Ground state of a quantum graph with three independent loops and six Dirichlet ends

The wires are AB, AJ, BC, BD, BI, DE, DH, EF, EH, FG, FI, GJ, HK, AO, GO, IO, JO, KO, KO of length 1. On each, the Hamiltonian is −d²/dx². At an end marked O, ψ = 0. At the vertices A to K, ψ is continuous and its outgoing slopes add up to zero. Bound the lowest level λ₁.

Bounds are rounded outwards (lower ones down, upper ones up), and the tabulated energies are rounded up. Gaps come from the printed bounds.

The total length is 19, and cutting BC would isolate a part from O, so rearrangement onto an interval with one free end gives λ₁ ≥ π²/1444 ≥ 0.00683.

The torsion function w solves −w″ = 1. Its vertex values, named after the vertices, obey Σ(own − neighbour's)/ℓ = Σℓ/2, summed over a vertex's wires, of lengths ℓ:

6A − 2B − 2J = 3
−A + 4B − C − D − I = 2
−2B + 2C = 1
−2B + 6D − 2E − 2H = 3
−2D + 6E − 2F − 2H = 3
−2E + 6F − 2G − 2I = 3
−2F + 6G − 2J = 3
−2D − 2E + 6H − 2K = 3
−2B − 2F + 6I = 3
−2A − 2G + 6J = 3
−2H + 6K = 3

So (A, B, C, D, E, F, G, H, I, J, K) = (679, 1131, 1247, 1296, 1272, 1035, 647, 1137, 838, 558, 495)/232.

wire | ℓ | w, with x from the first end | maximum | ∫w | ∫w²
AB | 1 | 679/232 + 71x/29 − x²/2 | 39/8 at B | 3.984 | 16.19
AJ | 1 | 679/232 − 5x/232 − x²/2 | 2.927 at A | 2.749 | 7.58
BC | 1 | 39/8 + x − x²/2 | 43/8 at C | 125/24 | 27.15
BD | 1 | 39/8 + 281x/232 − x²/2 | 162/29 at D | 5.314 | 28.28
BI | 1 | 39/8 − 177x/232 − x²/2 | 39/8 at B | 4.327 | 18.86
DE | 1 | 162/29 + 23x/58 − x²/2 | 5.665 at x = 23/58 | 5.618 | 31.56
DH | 1 | 162/29 − 43x/232 − x²/2 | 162/29 at D | 5.327 | 28.42
EF | 1 | 159/29 − 121x/232 − x²/2 | 159/29 at E | 5.055 | 25.64
EH | 1 | 159/29 − 19x/232 − x²/2 | 159/29 at E | 5.275 | 27.86
FG | 1 | 1035/232 − 34x/29 − x²/2 | 4.461 at F | 89/24 | 13.99
FI | 1 | 1035/232 − 81x/232 − x²/2 | 4.461 at F | 4.120 | 17.04
GJ | 1 | 647/232 + 27x/232 − x²/2 | 2.796 at x = 27/232 | 2.680 | 7.20
HK | 1 | 1137/232 − 263x/116 − x²/2 | 4.901 at H | 3.601 | 13.60
AO | 1 | 679/232 − 563x/232 − x²/2 | 2.927 at A | 1.547 | 3.11
GO | 1 | 647/232 − 531x/232 − x²/2 | 2.789 at G | 1.478 | 2.83
IO | 1 | 419/116 − 361x/116 − x²/2 | 3.612 at I | 1.889 | 4.66
JO | 1 | 279/116 − 221x/116 − x²/2 | 2.405 at J | 1.286 | 2.14
KO | 1 | 495/232 − 379x/232 − x²/2 | 2.134 at K | 1.150 | 1.70
KO | 1 | 495/232 − 379x/232 − x²/2 | 2.134 at K | 1.150 | 1.70

For a positive function, the least value of −w″/w is a lower bound (Barta), so λ₁ ≥ 1/max w ≥ 0.1765. As a trial state, w gives λ₁ ≤ ∫w/∫w² ≈ 65.47/279.5, at most 0.2343.

Grounding one more vertex (ψ = 0 there) gives a lowest level of at most λ₂. The new torsion function peaks at 4.732 for A, 3.210 for B, 4.514 for C, 2.582 for D, 3.319 for E, 3.713 for F, 4.816 for G, 3.631 for H, 4.034 for I, 5.130 for J and 4.913 for K. With D grounded it has A = 409/232, B = 483/232, C = 599/232, E = 51/29, F = 549/232, G = 431/232, H = 327/232, I = 115/58, J = 99/58, K = 225/232 and peaks at C, so Barta gives λ₂ ≥ 0.387.

With more digits, the energy of w is 65.467/279.51 ≈ 0.23422, and its variance is 19/279.51 − 0.23422² ≈ 0.01312. Temple's bound is 0.23422 − 0.01312/(0.387 − 0.23422), so λ₁ ≥ 0.1483, no better than Barta's 0.1765. Each further step solves −v″ = w and replaces w by v. The table gives its energy and variance, and Temple's bound both with λ₂ ≥ 0.387 and with λ₂ ≥ 0.815, which an exact count of levels proves.

step | upper | variance | lower, with 0.387 | with 0.815 | smaller gap/upper | time so far
1 | 0.23423 | 0.01312 | 0.1483 | 0.2116 | 9.7% | <1 ms
2 | 0.228275 | 0.000195 | 0.22704 | 0.22794 | 0.15% | 2 ms
3 | 0.2280681 | 8.5×10⁻⁶ | 0.228014 | 0.228053 | 0.0066% | 5 ms
4 | 0.22805727 | 4.8×10⁻⁷ | 0.22805425 | 0.22805645 | 0.00036% | 7 ms